Temple's inequality for a sum of exponentials

(a) A particle in three dimensions has H = −∇² + V with V = −12e^(−r) + 2e^(−2r) (ħ²/2m = 1). E₀ is its lowest energy. Enclose E₀ from the mean and variance of H in simple states, with a proved bound on the next level.
(b) As in (a), with V = −12e^(−r) + 4e^(−2r).

Bounds are rounded outwards (lower ones down, upper ones up), and energy variances are rounded up. Gaps and percentages come from the rounded numbers as printed.

(a) The ground state has no node, so work among s states. On u = rψ, with u(0) = 0, H acts as −u″ + Vu. Put z = 1 − e^(−r) ∈ (0, 1), so that z′ = 1 − z and V = −10 + 8z + 2z².

Let E₁ be the bottom of the rest of the spectrum in this sector. The Hulthén potential V₀ = −7/z has levels eₙ = −(7 + (n + 1)²)²/(2n + 2)² while (n + 1)² < 7, and a continuum from −7. Since
  z(V − V₀ − 51/8) = 7 − 131z/8 + 8z² + 2z³ = (z − 3/4)²(7 + 2z) + 4(z − 7/8)² ≥ 0
min–max gives E₁ ≥ −121/16 + 51/8 = −19/16.

If E₁ ≥ ρ, then (H − E₀)(H − ρ) ≥ 0, so a state of mean energy η < ρ and variance σ² gives Temple's bounds η − σ²/(ρ − η) ≤ E₀ ≤ η. Take ρ = −19/16.

For u = φ = z e^(−r/2), (H + 49/4)u = (2/z + 8z + 2z²)φ. Averaging over the normalized φ², ⟨zⁿ⁺¹⟩/⟨zⁿ⟩ = (n + 3)/(n + 4), so ⟨1/z²⟩ = 3, ⟨1/z⟩ = 3/2, ⟨z⟩ = 3/4, ⟨z²⟩ = 3/5, ⟨z³⟩ = 1/2 and ⟨z⁴⟩ = 3/7. Then
  (u, (H + 49/4)u) = ⟨2/z + 8z + 2z²⟩ = 3 + 6 + 6/5 = 51/5
  ‖(H + 49/4)u‖² = ⟨4/z² + 32 + 8z + 64z² + 32z³ + 4z⁴⟩ = 12 + 32 + 6 + 192/5 + 16 + 12/7 = 3714/35
so η = −49/4 + 51/5 = −41/20 and σ² = 3714/35 − (51/5)² = 363/175. Thus E₀ ≥ −41/20 − (363/175)/(−19/16 + 41/20) = −2869/644 > −4.455.

For u = (1 + 5z/3)φ with φ = z e^(−r), (H + 3)u = (−1/(3z) + 17/3 − 56z/3 + 46z²/3 + 10z³/3)φ. Averaging over the normalized φ², ⟨zⁿ⁺¹⟩/⟨zⁿ⟩ = (n + 3)/(n + 5), so ⟨1/z²⟩ = 6, ⟨1/z⟩ = 2, ⟨z⟩ = 3/5, ⟨z²⟩ = 2/5, ⟨z³⟩ = 2/7, ⟨z⁴⟩ = 3/14, ⟨z⁵⟩ = 1/6 and ⟨z⁶⟩ = 2/15. Then
  ‖u‖² = ⟨1 + 10z/3 + 25z²/9⟩ = 1 + 2 + 10/9 = 37/9
  (u, (H + 3)u) = ⟨−1/(3z) + 46/9 − 83z/9 − 142z²/9 + 260z³/9 + 50z⁴/9⟩ = −2/3 + 46/9 − 83/15 − 284/45 + 520/63 + 25/21 = 92/45
  ‖(H + 3)u‖² = ⟨1/(9z²) − 34/(9z) + 401/9 − 1996z/9 + 520z² − 1604z³/3 + 332z⁴/3 + 920z⁵/9 + 100z⁶/9⟩ = 2/3 − 68/9 + 401/9 − 1996/15 + 208 − 3208/21 + 166/7 + 460/27 + 40/27 = 1957/945
so η = −3 + (92/45)/(37/9) = −463/185 and σ² = (1957/945)/(37/9) − (92/185)² < 0.257. Thus E₀ ≥ −463/185 − 0.257/(−19/16 + 463/185) > −2.699.

So −2.699 ≤ E₀ ≤ −2.502, a gap of 7.6% of the binding energy. Numerically (uncertified) E₀ ≈ −2.5952. On the same scale the lower bounds −4.455 and −2.699 miss it by 72% and 4.0%, and the upper bounds −2.050 and −2.502 by 21% and 3.6%. Weinstein's η − σ, which is first order in σ, gives only E₀ ≥ −3.010 for the last state.

(b) Put z = 1 − e^(−r) ∈ (0, 1), so that z′ = 1 − z and V = −8 + 4z + 4z².

The Hulthén potential V₀ = −7/z has levels eₙ = −(7 + (n + 1)²)²/(2n + 2)² while (n + 1)² < 7, and a continuum from −7. Since
  z(V − V₀ − 13/2) = 7 − 29z/2 + 4z² + 4z³ = (z − 5/6)²(47/12 + 4z) + (27/4)(z − 43/54)² ≥ 0
min–max gives E₁ ≥ −121/16 + 13/2 = −17/16.

Take ρ = −17/16.

For u = φ = z e^(−r/2), (H + 41/4)u = (2/z + 4z + 4z²)φ. Averaging over the normalized φ², ⟨zⁿ⁺¹⟩/⟨zⁿ⟩ = (n + 3)/(n + 4), so ⟨1/z²⟩ = 3, ⟨1/z⟩ = 3/2, ⟨z⟩ = 3/4, ⟨z²⟩ = 3/5, ⟨z³⟩ = 1/2 and ⟨z⁴⟩ = 3/7. Then
  (u, (H + 41/4)u) = ⟨2/z + 4z + 4z²⟩ = 3 + 3 + 12/5 = 42/5
  ‖(H + 41/4)u‖² = ⟨4/z² + 16 + 16z + 16z² + 32z³ + 16z⁴⟩ = 12 + 16 + 12 + 48/5 + 16 + 48/7 = 2536/35
so η = −41/4 + 42/5 = −37/20 and σ² = 2536/35 − (42/5)² = 332/175. Thus E₀ ≥ −37/20 − (332/175)/(−17/16 + 37/20) = −7513/1764 > −4.260.

For u = (1 + 2z)φ with φ = z e^(−r), (H + 2)u = (−1/z + 10 − 26z + 12z² + 8z³)φ. Averaging over the normalized φ², ⟨zⁿ⁺¹⟩/⟨zⁿ⟩ = (n + 3)/(n + 5), so ⟨1/z²⟩ = 6, ⟨1/z⟩ = 2, ⟨z⟩ = 3/5, ⟨z²⟩ = 2/5, ⟨z³⟩ = 2/7, ⟨z⁴⟩ = 3/14, ⟨z⁵⟩ = 1/6 and ⟨z⁶⟩ = 2/15. Then
  ‖u‖² = ⟨1 + 4z + 4z²⟩ = 1 + 12/5 + 8/5 = 5
  (u, (H + 2)u) = ⟨−1/z + 8 − 6z − 40z² + 32z³ + 16z⁴⟩ = −2 + 8 − 18/5 − 16 + 64/7 + 24/7 = −36/35
  ‖(H + 2)u‖² = ⟨1/z² − 20/z + 152 − 544z + 900z² − 464z³ − 272z⁴ + 192z⁵ + 64z⁶⟩ = 6 − 40 + 152 − 1632/5 + 360 − 928/7 − 408/7 + 32 + 128/15 = 134/105
so η = −2 + (−36/35)/5 = −386/175 and σ² = (134/105)/5 − (36/175)² < 0.213. Thus E₀ ≥ −386/175 − 0.213/(−17/16 + 386/175) > −2.393.

So −2.393 ≤ E₀ ≤ −2.205, a gap of 8.4% of the binding energy. Numerically (uncertified) E₀ ≈ −2.2500. On the same scale the lower bounds −4.260 and −2.393 miss it by 89% and 6.4%, and the upper bounds −1.850 and −2.205 by 18% and 2.0%. Weinstein's η − σ, which is first order in σ, gives only E₀ ≥ −2.668 for the last state.